A spin-1 Coulomb problem with Rashba coupling

In effective atomic units, H = ½p² + 1.5(S_xp_y − S_yp_x) − 1/r, with spin-1 matrices S. Enclose E, the lowest level with J_z = L_z + S_z = 2 and even parity in z, in the 3D continuum.

Bounds are rounded outwards (lower ones down, upper ones up). Gaps and percentages come from the printed numbers.

Without the attraction, H₀ has the lowest band ½p² − √((1.5p_y)² + (1.5p_x)²). Its minimum is at |p| = 1.5, where the energy is E₀ = −1.5²/2 = −1.125.

Absorbing the coupling into a matrix gauge field costs at most (2.25 + 2.25)/2, so the diamagnetic inequality gives E ≥ −0.5 − 2.25 = −2.75. Giving 0.125p² to the attraction puts its lowest level in this sector, n = 2, at −0.125/0.25. Then the band of H₀ − 0.125p² starts at −1.5²/1.5 = −1.5. Together, E ≥ −2.0000. From above, the trial function r e^(−λr) with nℓ, m, spin = 2p, 1, +1 has ⟨H⟩ = 0.5λ² − 0.5λ, and λ = 0.5 gives E ≤ −0.125.

To prove E ≥ ε, show that H − ε has no negative eigenvalue. For a share t of the kinetic energy, write H − ε = [t(p² + λ²)/2 − 1/r] + W. The bracket is diagonal in the Sturmians, which are Coulomb functions with the common exponent λ and ⟨1/r⟩ = 1. Its entries are tλn − 1, with n = radial nodes + ℓ + 1, so only the first few are negative. If W ≥ 0, then W ≥ WP(PWP)⁻¹PW for any projector P (Aronszajn), and with P on a few Sturmians that leaves a finite matrix. For one function φ, with w = ⟨s, Wφ⟩ on each Sturmian s, the determinant changes sign, so that one negative eigenvalue is lifted, if ⟨φ, Wφ⟩ + Σw²/(tλn − 1) < 0. Sturmians left out of a table have w = 0.

Take t = 0.21, λ = 1.8 and ε = −1.77. Then the band of H₀ − 0.105p² starts at −1.5²/1.58 = −225/158. That is at least ε + tλ²/2 = −1.4298, so W ≥ 0. For the single Sturmian φ with nℓ, m, spin = 2p, 1, +1,
  Wφ = [2.844/r + 0.15 + 1.5(S_xp_y − S_yp_x)]φ.
The table has each operator's element between s and φ at λ = 1. By scaling, w is their sum with the weights 0.15/1.8 ≈ 0.083333 and 1.5, plus 2.844 for s = φ.
s (nℓ, m, spin) | overlap | S_xp_y − S_yp_x | w | tλn − 1 | w²/(tλn − 1)
2p, 1, +1 | 2 | 0 | 3.011 | −0.244 | −37.16
3p, 1, +1 | −1 | 0 | −0.08333 | 0.134 | 0.05182
3d, 2, 0 | 0 | −√2 | −2.121 | 0.134 | 33.57
The last column and ⟨φ, Wφ⟩ = 3.011 add up to −0.53 < 0. That lifts the bracket's only negative entry, so E ≥ −1.77.

Now P takes all Sturmians with n ≤ N. The upper bound is Rayleigh–Ritz's in the same shells, with its own λ, and both are checked in interval arithmetic.
N | functions | λ | t | lower | upper | gap/binding | seconds, given λ
2 | 1 | 1.9 | 0.2 | −1.77 | −0.1 | 4.4 | 0.008
3 | 3 | 1.8 | 0.18 | −1.69 | −0.82 | 2.3 | 0.007
4 | 7 | 1.8 | 0.16 | −1.599 | −1.35 | 0.65 | 0.008
6 | 19 | 1.8 | 0.137 | −1.530 | −1.478 | 0.14 | 0.01
8 | 37 | 1.8 | 0.132 | −1.5104 | −1.5005 | 0.026 | 0.01
11 | 75 | 1.8 | 0.13 | −1.50603 | −1.50529 | 0.0019 | 0.01
15 | 147 | 1.8 | 0.13 | −1.5057007 | −1.5056838 | 4.4e-5 | 0.03
21 | 300 | 1.8 | 0.13 | −1.505693451 | −1.505693404 | 1.2e-7 | 0.09
The binding energy obeys 0.380693404 ≤ E₀ − E ≤ 0.380693451, and relative gaps use its lower end. The earlier lower bounds fall short of the best upper one by 327% (diamagnetic inequality), 130% (shared kinetic energy) and 69% (one-function projection).

Perturbation theory from −1/8 adds −2.25 (ℓ = 2) at second order. Its total, −2.375, is below the best lower bound by 228% of the binding energy.

Keeping only the lowest angular momenta, at N = 15 and the same λ, with t searched afresh:
max ℓ | its weight in ψ at N = 21 (uncertified) | lower | upper
1 | 0.2124 | −1.77 | −0.1
2 | 0.4095 | −1.67 | −0.86
3 | 0.2514 | −1.583 | −1.421
4 | 0.0704 | −1.548 | −1.464
5 | 0.0351 | −1.523 | −1.492

The best Ritz function's moments (uncertified), with the first trial's in brackets, are ⟨1/r⟩ ≈ 0.533 (0.250), ⟨r⟩ ≈ 2.25 (5.00), ⟨S_xp_y − S_yp_x⟩ ≈ −1.65 (0) and ⟨S_z⟩ ≈ 0.0562 (1.00).

Other levels, bounded the same way:
sector | level | lower | upper | level − E ≥ | ≤
J_z = 0, even in z | 1 | −1.96528 | −1.96527 | −0.45959 | −0.45957
J_z = 1, even in z | 1 | −1.77910 | −1.77909 | −0.27341 | −0.27339
J_z = 0, odd in z | 1 | −1.33137 | −1.33136 | 0.17432 | 0.17434

The sector's lowest level of H + g(S_xp_y − S_yp_x) is concave in g, and its slope is the mean ⟨S_xp_y − S_yp_x⟩. So the chords between lower bounds at ±g and E ≤ −1.505693404 enclose that mean.
g | lower at g | lower at −g | mean ≥ | ≤
0.4 | −2.243329900 | −0.921040463 | −1.85 | −1.46
0.04 | −1.572548505 | −1.440368521 | −1.672 | −1.633
0.005 | −1.513966624 | −1.497444187 | −1.6547 | −1.6498